Three-index conditions on a few orbitals: triplet ozone (O₃), (12e, 9o)

The model geometry, chosen for the triplet, is C2v, with these bond lengths in Å: O1–O2, O2–O3 1.27. Angle: O1–O2–O3 131°. H is the Coulomb Hamiltonian of 12 electrons in the 9 natural orbitals of a ³B₁ CASSCF/cc-pVTZ solution, with 6 inner orbitals (4 a₁, 2 b₂) kept full. This finite model is defined by its integrals in double precision, and its lower bounds say nothing about the continuum.

Orbitals (C2v labels; main atomic weights):
1 (b₁): π(O–O); O2 2p 61%, O1/O3 2p 38%
2 (a₁): in-plane π(O–O); O2 2p 48%, O1/O3 2p 43%
3 (b₂): σ(O–O); O1/O3 2p 56%, O2 2p 42%
4 (a₂): nonbonding π; O1/O3 2p 100%
5 (b₂): nonbonding; O1/O3 2p 98%
6 (b₁): π*(O–O); O1/O3 2p 62%, O2 2p 38%
7 (a₁): in-plane π*(O–O); O1/O3 2p 84%, O2 2p 11%
8 (a₁): σ*(O–O); O1/O3 2p 52%, O2 2p 22%
9 (b₂): σ*(O–O); O2 2p 44%, O1/O3 2p 42%

The determinant Φ with occupations |222221100⟩ and unpaired spins up lies at −224.2976 hartree. E is H's lowest triplet eigenvalue, in millihartree (mEh) from there, and −E will be called the correlation energy. On which orbitals must T1 and T2′ be imposed to mend the DQG lower bound?

Energy bounds are rounded outwards (lower ones down, upper ones up). The gaps and percentages that follow come from the printed numbers.

⟨H⟩ is linear in the one- and two-electron density matrices (the moments), so its minimum under conditions that every state obeys is a lower bound, here certified in interval arithmetic. The minimizing moments are called the optimum. With annihilators a, occupations n = a†a and their total N, ⟨B†B⟩ ≥ 0 for any linear combination B of monomials aa (D), a†a† (Q) or a†a (G). For aaa (T1) or a†aa (T2), the three-electron terms cancel in ⟨B†B + BB†⟩ ≥ 0. T2′ is ⟨B†B + CC†⟩ ≥ 0, where C is of type a†aa and B adds single annihilators to it. With S_z = S = 1, the sum rules are ⟨X(N↑ − 7)⟩ = ⟨X(N↓ − 5)⟩ = ⟨XS₊⟩ = 0 for X = 1 or a†a.

Full CI (855 ³B₁ functions) gives a state Ψ with the leading weights |222221100⟩ 0.847, |222112200⟩ 0.074, |221211210⟩ 0.0073, |211221111⟩ 0.0067, |121222101⟩ 0.0062, |222211101⟩ 0.0057 and occupations 1.984, 1.966, 1.949, 1.906, 1.887, 1.107, 1.090, 0.068, 0.043. Another triplet lies only about 20 mEh higher, so an optimum may resemble a mixture of states more than Ψ. Ψ proves E ≤ −191.528 and is numerically exact, so a lower bound's gap to that is its own slack. DQG gives E ≥ −213.8 in 1 s, a gap of 22.272 mEh, or 12% of the correlation energy.

Restricted to k orbitals, T1 and T2′ are matrices with one row for each operator, or C(2k,3) + 2k C(2k,2) + 2k rows. The DQG optimum, with (uncertified) occupations 1.977, 1.959, 1.942, 1.836, 1.868, 1.093, 1.184, 0.085, 0.056, violates them by over 10⁻⁵ on 0 of the 36 pairs, 14 of the 84 triples and 67 of the 126 quadruples of orbitals. An eigenvalue is the least value of a condition's mean square over B with coefficients of norm 1. Each line below adds the conditions on one of the most violated sets to DQG, or on all sets of a size at once, as separate matrices.
orbitals | rows | lowest eigenvalue | E ≥ | DQG gap closed
{1,4,6} | 116 | −0.014 | −213.3 | 2.2%
{4,6,9} | 116 | −0.0050 | −213.8 | 0%
{3,7,9} | 116 | −0.0050 | −213.7 | 0.4%
{1,2,4,6} | 288 | −0.014 | −213.3 | 2.2%
{1,3,4,6} | 288 | −0.014 | −213.3 | 2.2%
{1,4,5,6} | 288 | −0.014 | −213.3 | 2.2%
{1,4,6,7} | 288 | −0.014 | −213.3 | 2.2%
all pairs | 1152 | – | −213.8 | 0%

Now grow the best of those quadruples, 1 [π(O–O)], 2 [in-plane π(O–O)], 4 [nonbonding π] and 6 [π*(O–O)], by adding each time the orbital that exposes the lowest eigenvalue. The DQG optimum violates T1 on the set. For B = a₆↓a₄↓a₁↓ (braces are anticommutators), {B†, B} = n₁↓n₄↓n₆↓ + (1−n₁↓)(1−n₄↓)(1−n₆↓) = 1 − n₁↓ − n₄↓ − n₆↓ + n₁↓n₄↓ + n₁↓n₆↓ + n₄↓n₆↓ has the mean 0.001 in Ψ, but −0.014 in that optimum. With 288 rows on {1,2,4,6} (1.1 s), E ≥ −213.3: 2.2% of the DQG gap is closed.

Adding orbital 3, 5, 7, 8 or 9 would expose an eigenvalue of −0.00022, −0.00097, −0.00027, −0.0015 or −0.0011, so 8 [σ*(O–O)] is next. The previous optimum violates T2′ on the enlarged set. Take B₁ = a†₂↓a₆↓a₄↓, B₂ = a†₂↓a₄↓a₁↓ and B₃ = a†₈↓a₆↓a₄↓.
rounded mean of | Ψ | optimum
{B₁†, B₁} = (1−n₂↓)n₄↓n₆↓ + n₂↓(1−n₄↓)(1−n₆↓) = n₂↓ − n₂↓n₄↓ − n₂↓n₆↓ + n₄↓n₆↓ | 0.0037 | 0.0563
{B₂†, B₂} = n₁↓(1−n₂↓)n₄↓ + (1−n₁↓)n₂↓(1−n₄↓) | 0.0122 | 0.0201
{B₃†, B₃} = n₄↓n₆↓(1−n₈↓) + (1−n₄↓)(1−n₆↓)n₈↓ | 0.0134 | 0.0068
{B₁†, B₂} = −[(1−n₂↓)n₄↓ − n₂↓(1−n₄↓)]a†₆↓a₁↓ = (n₂↓ − n₄↓)a†₆↓a₁↓ | −0.0006 | 0.0110
{B₁†, B₃} = −[n₄↓n₆↓ − (1−n₄↓)(1−n₆↓)]a†₈↓a₂↓ = (1 − n₄↓ − n₆↓)a†₈↓a₂↓ | −0.0005 | −0.0020
{B₂†, B₃} = −[n₄↓ + (1−n₄↓)]a†₁↓a†₈↓a₆↓a₂↓ = −a†₁↓a†₈↓a₆↓a₂↓ | 0.0093 | 0.0113
For B = B₁ − 3B₂ + 5B₃, the last column gives ⟨B†B + BB†⟩ = 0.0563 + 9×0.0201 + 25×0.0068 − 6×0.0110 − 10×0.0020 − 30×0.0113 = −0.0178, against 0.1681 in Ψ. With 580 rows on {1,2,4,6,8} (1.2 s), E ≥ −213.3: 2.2% of the DQG gap is closed.

Adding orbital 3, 5, 7 or 9 would expose an eigenvalue of −0.0028, −0.0054, −0.0026 or −0.00098, so 5 [nonbonding] is next. The previous optimum violates T1 on the enlarged set. Take B₁ = a₈↓a₄↓a₁↓, B₂ = a₆↓a₄↓a₂↓ and B₃ = a₆↓a₅↓a₁↓.
rounded mean of | Ψ | optimum
{B₁†, B₁} = n₁↓n₄↓n₈↓ + (1−n₁↓)(1−n₄↓)(1−n₈↓) = 1 − n₁↓ − n₄↓ − n₈↓ + n₁↓n₄↓ + n₁↓n₈↓ + n₄↓n₈↓ | 0.0191 | 0.0253
{B₂†, B₂} = n₂↓n₄↓n₆↓ + (1−n₂↓)(1−n₄↓)(1−n₆↓) | 0.0128 | 0.0081
{B₃†, B₃} = n₁↓n₅↓n₆↓ + (1−n₁↓)(1−n₅↓)(1−n₆↓) | 0.0109 | 0.0063
{B₁†, B₂} = [n₄↓ + (1−n₄↓)]a†₁↓a†₈↓a₆↓a₂↓ = a†₁↓a†₈↓a₆↓a₂↓ | −0.0093 | −0.0112
{B₁†, B₃} = [n₁↓ + (1−n₁↓)]a†₄↓a†₈↓a₆↓a₅↓ = a†₄↓a†₈↓a₆↓a₅↓ | −0.0051 | −0.0098
{B₂†, B₃} = [n₆↓ + (1−n₆↓)]a†₂↓a†₄↓a₅↓a₁↓ = a†₂↓a†₄↓a₅↓a₁↓ | −0.0010 | −0.0048
For B = B₁ + B₂ + B₃, the last column gives ⟨B†B + BB†⟩ = 0.0253 + 0.0081 + 0.0063 − 2×0.0112 − 2×0.0098 − 2×0.0048 = −0.0119, against 0.0120 in Ψ. With 1,024 rows on {1,2,4,5,6,8} (1.8 s), E ≥ −213.1: 3.1% of the DQG gap is closed.

Adding orbital 3, 7 or 9 would expose an eigenvalue of −0.0080, −0.010 or −0.0040, so 7 [in-plane π*(O–O)] is next. The previous optimum violates T1 on the enlarged set. Take B₁ = a₈↓a₇↓a₆↓ and B₂ = a₇↓a₅↓a₄↓.
rounded mean of | Ψ | optimum
{B₁†, B₁} = n₆↓n₇↓n₈↓ + (1−n₆↓)(1−n₇↓)(1−n₈↓) = 1 − n₆↓ − n₇↓ − n₈↓ + n₆↓n₇↓ + n₆↓n₈↓ + n₇↓n₈↓ | 0.8621 | 0.8161
{B₂†, B₂} = n₄↓n₅↓n₇↓ + (1−n₄↓)(1−n₅↓)(1−n₇↓) | 0.0049 | 0.0001
{B₁†, B₂} = −[n₇↓ + (1−n₇↓)]a†₆↓a†₈↓a₅↓a₄↓ = −a†₆↓a†₈↓a₅↓a₄↓ | 0.0348 | 0.0485
In the last column the cross term's size exceeds the Cauchy–Schwarz limit √(0.8161×0.0001) = 0.0090. For B = B₁ − 11B₂, ⟨B†B + BB†⟩ = 0.8161 + 121×0.0001 − 22×0.0485 = −0.2388, against 0.6894 in Ψ. With 1,652 rows on {1,2,4,5,6,7,8} (3.1 s), E ≥ −212.0: 8.1% of the DQG gap is closed.

Adding orbital 3 or 9 would expose an eigenvalue of −0.011 or −0.0072, so 3 [σ(O–O)] is next. The previous optimum violates T1 on the enlarged set. Take B₁ = a₈↓a₅↓a₂↓ and B₂ = a₈↓a₃↓a₂↓.
rounded mean of | Ψ | optimum
{B₁†, B₁} = n₂↓n₅↓n₈↓ + (1−n₂↓)(1−n₅↓)(1−n₈↓) = 1 − n₂↓ − n₅↓ − n₈↓ + n₂↓n₅↓ + n₂↓n₈↓ + n₅↓n₈↓ | 0.007 | 0.003
{B₂†, B₂} = n₂↓n₃↓n₈↓ + (1−n₂↓)(1−n₃↓)(1−n₈↓) | 0.006 | 0.000
{B₁†, B₂} = [n₂↓n₈↓ − (1−n₂↓)(1−n₈↓)]a†₅↓a₃↓ = −(1 − n₂↓ − n₈↓)a†₅↓a₃↓ | 0.005 | 0.008
In the last column B₂ has a mean square of about zero, which by Cauchy–Schwarz leaves no room for such a cross term. For B = B₁ − B₂, ⟨B†B + BB†⟩ = 0.003 + 0.000 − 2×0.008 = −0.013, against 0.003 in Ψ.
The previous optimum violates T2′ on the enlarged set. Take B₁ = a†₅↓a₃↑a₂↑, B₂ = a†₅↓a₅↑a₂↑, B₃ = a†₇↓a₈↑a₂↑ and B₄ = a†₃↓a₃↑a₂↑.
rounded mean of | Ψ | optimum
{B₁†, B₁} = n₂↑n₃↑(1−n₅↓) + (1−n₂↑)(1−n₃↑)n₅↓ = n₅↓ + n₂↑n₃↑ − n₂↑n₅↓ − n₃↑n₅↓ | 0.0934 | 0.1049
{B₂†, B₂} = n₂↑n₅↑(1−n₅↓) + (1−n₂↑)(1−n₅↑)n₅↓ | 0.0950 | 0.1043
{B₃†, B₃} = n₂↑(1−n₇↓)n₈↑ + (1−n₂↑)n₇↓(1−n₈↑) | 0.0143 | 0.0136
{B₄†, B₄} = n₂↑n₃↑(1−n₃↓) + (1−n₂↑)(1−n₃↑)n₃↓ | 0.0143 | 0.0123
{B₁†, B₂} = [n₂↑(1−n₅↓) − (1−n₂↑)n₅↓]a†₃↑a₅↑ = (n₂↑ − n₅↓)a†₃↑a₅↑ | 0.0048 | 0.0044
{B₁†, B₃} = [n₂↑ + (1−n₂↑)]a†₃↑a†₇↓a₈↑a₅↓ = a†₃↑a†₇↓a₈↑a₅↓ | 0.0194 | 0.0292
{B₁†, B₄} = −[n₂↑n₃↑ − (1−n₂↑)(1−n₃↑)]a†₃↓a₅↓ = (1 − n₂↑ − n₃↑)a†₃↓a₅↓ | 0.0073 | −0.0010
{B₂†, B₃} = [n₂↑ + (1−n₂↑)]a†₅↑a†₇↓a₈↑a₅↓ = a†₅↑a†₇↓a₈↑a₅↓ | −0.0134 | −0.0129
{B₂†, B₄} = [n₂↑ + (1−n₂↑)]a†₃↓a†₅↑a₅↓a₃↑ = a†₃↓a†₅↑a₅↓a₃↑ | −0.0010 | −0.0018
{B₃†, B₄} = [n₂↑ + (1−n₂↑)]a†₃↓a†₈↑a₇↓a₃↑ = a†₃↓a†₈↑a₇↓a₃↑ | 0.0043 | 0.0084
For B = 2B₁ − B₂ − 6B₃ + 4B₄, the last column gives ⟨B†B + BB†⟩ = 4×0.1049 + 0.1043 + 36×0.0136 + 16×0.0123 − 4×0.0044 − 24×0.0292 − 16×0.0010 − 12×0.0129 + 8×0.0018 − 48×0.0084 = −0.0677, against 0.4850 in Ψ. With 2,496 rows on {1,2,3,4,5,6,7,8} (7.2 s), E ≥ −208.16: 25% of the DQG gap is closed.

Orbital 9 [σ*(O–O)] comes last. With 3,588 rows on {1,2,3,4,5,6,7,8,9} (17 s), E ≥ −193.343: 92% of the DQG gap is closed, and 1.815 mEh (0.95% of the correlation energy) is left.